The best order of 6 unequal ions in a linear harmonic trap

6 classical particles move on the x axis: 2 of kind A (charge q = 2, trap energy 0.5x²), 3 of kind B (charge q = 6, trap energy 0.5x²) and 1 of kind C (charge q = 9, trap energy 0.5x²). A pair at distance r adds qq′/r. Find the order in the ground state, and enclose its energy E₀.

Bounds, including the cost of other orders, are rounded outwards (lower ones down, upper ones up), and the closest rival's energy down and its slack up. Percentages come from the printed bounds.

Clusters first. Write each trap energy as kx²/2. The k total 6, so Lagrange's identity bounds the trap energy below by Σ_pairs kk′r²/12, and each pair can be minimized alone.
pair | number | energy | best r | minimum
AA | 1 | (1/12)r² + 4/r | 2.884 | 2.0801
AB | 6 | (1/12)r² + 12/r | 4.16 | 4.3267
AC | 2 | (1/12)r² + 18/r | 4.762 | 5.6696
BB | 3 | (1/12)r² + 36/r | 6 | 9.0000
BC | 3 | (1/12)r² + 54/r | 6.868 | 11.7933
So E₀ ≥ 101.75. The sum of a triple's three such pair energies has the minimum (certified as below) AAB 11.466 (×3), AAC 14.154 (×1), BAB 18.124 (×6), BAC 22.157 (×6), BBB 30.124 (×1), BBC 35.730 (×3). Each pair lies in 4 triples, and dividing the total by 4 gives E₀ ≥ 106.88. The 15 clusters of 4, divided by 6, give 113.59. The 6 clusters of 5, divided by 4, give 119.76.

In a fixed order each pair energy is convex in x′ − x, so it lies above its tangent at trial positions, a constant force qq′/r². The particles then decouple. With G the net force on one from the others, minimizing kx²/2 − Gx gives E ≥ E_trial − Σ (kx − G)²/(2k) for that whole order. Take BBAABC at −5.7, −2.6, −0.7, 0.5, 2.4, 6.1. For each later particle, a row gives the distance, the pair energy and the force on that particle.
B₁ | 3.1, 11.613, 3.746 | 5, 2.4, 0.48 | 6.2, 1.935, 0.312 | 8.1, 4.444, 0.549 | 11.8, 4.576, 0.388
B₂ | 1.9, 6.316, 3.324 | 3.1, 3.871, 1.249 | 5, 7.2, 1.44 | 8.7, 6.207, 0.713
A₃ | 1.2, 3.333, 2.778 | 3.1, 3.871, 1.249 | 6.8, 2.647, 0.389
A₄ | 1.9, 6.316, 3.324 | 5.6, 3.214, 0.574
B₅ | 3.7, 14.595, 3.944
particle | G | kx | slack
B₁ | −5.475 | −5.7 | 0.025
B₂ | −2.98 | −2.6 | 0.072
A₃ | −0.612 | −0.7 | 0.0039
A₄ | 0.441 | 0.5 | 0.0017
B₅ | 2.618 | 2.4 | 0.024
C₆ | 6.008 | 6.1 | 0.0042
The rows' pair energies sum to 24.968 + 23.594 + 9.851 + 9.53 + 14.595, and the trap adds 41.480. The minimum for BBAABC is therefore in [123.88, 124.02].

trial for BBAABC | lower | upper | gap/E₀
equal spacing 2.4 from −6, matched to the equilibrium | 50 | 134 | 68%
equilibrium rounded to 0.1 | 123.88 | 124.02 | 0.11%
equilibrium rounded to 0.01 | 124.0037 | 124.0057 | 0.0016%
equilibrium rounded to 0.001 | 124.005406 | 124.005425 | 1.5×10⁻⁵%
Measured from the final upper bound, the cluster bounds leave 18%, 14%, 8.4% and 3.4%.

The closest rival, BBABAC, taken at −5.8, −2.8, −0.8, 1, 2.7, 5.8, has the unbalanced forces −0.0259, 0.1801, −0.1635, −0.5207, 0.4685, −0.0385, so it can't go below its energy less its slack, 126.372 − 0.276 = 126.096. Certifying all 30 orders (up to reflection) at their equilibria, in interval arithmetic, took 0.05 s. The table has the lowest 14 and the highest two.
rank | order | spacings | E, at least
1 | BBAABC | 3.03, 1.93, 1.20, 1.92, 3.67 | 124.005422
2 | BBABAC | 3.01, 1.96, 1.80, 1.78, 3.05 | 126.34
3 | BABABC | 2.45, 1.74, 1.80, 1.96, 3.65 | 126.81
4 | BBBAAC | 2.98, 2.60, 1.73, 1.24, 3.03 | 126.97
5 | BAABBC | 2.44, 1.21, 1.69, 2.61, 3.62 | 127.88
6 | BBAACB | 3.02, 1.94, 1.21, 2.29, 3.37 | 128.73
7 | BABBAC | 2.44, 1.72, 2.48, 1.76, 3.05 | 129.60
8 | BABACB | 2.45, 1.73, 1.83, 2.33, 3.35 | 131.72
9 | BACABB | 2.48, 2.02, 2.13, 1.99, 2.99 | 132.99
10 | BAABCB | 2.44, 1.21, 1.68, 3.02, 3.31 | 133.03
11 | BAACBB | 2.45, 1.22, 1.99, 2.97, 2.96 | 134.37
12 | ABBABC | 1.70, 2.53, 1.79, 1.95, 3.63 | 134.49
13 | ABABBC | 1.73, 1.93, 1.73, 2.60, 3.60 | 135.11
14 | BABCAB | 2.43, 1.70, 2.86, 1.99, 2.47 | 136.65
29 | ABBBCA | 1.66, 2.48, 2.47, 2.97, 1.90 | 150.47
30 | ABBCBA | 1.65, 2.48, 2.83, 2.82, 1.64 | 153.43
The first equilibrium's energy is at most 124.005423. So 124.005422 ≤ E₀ ≤ 124.005423, and the ground state is BBAABC. Any inequivalent order costs at least 2.3 more, about 1.9% of E₀.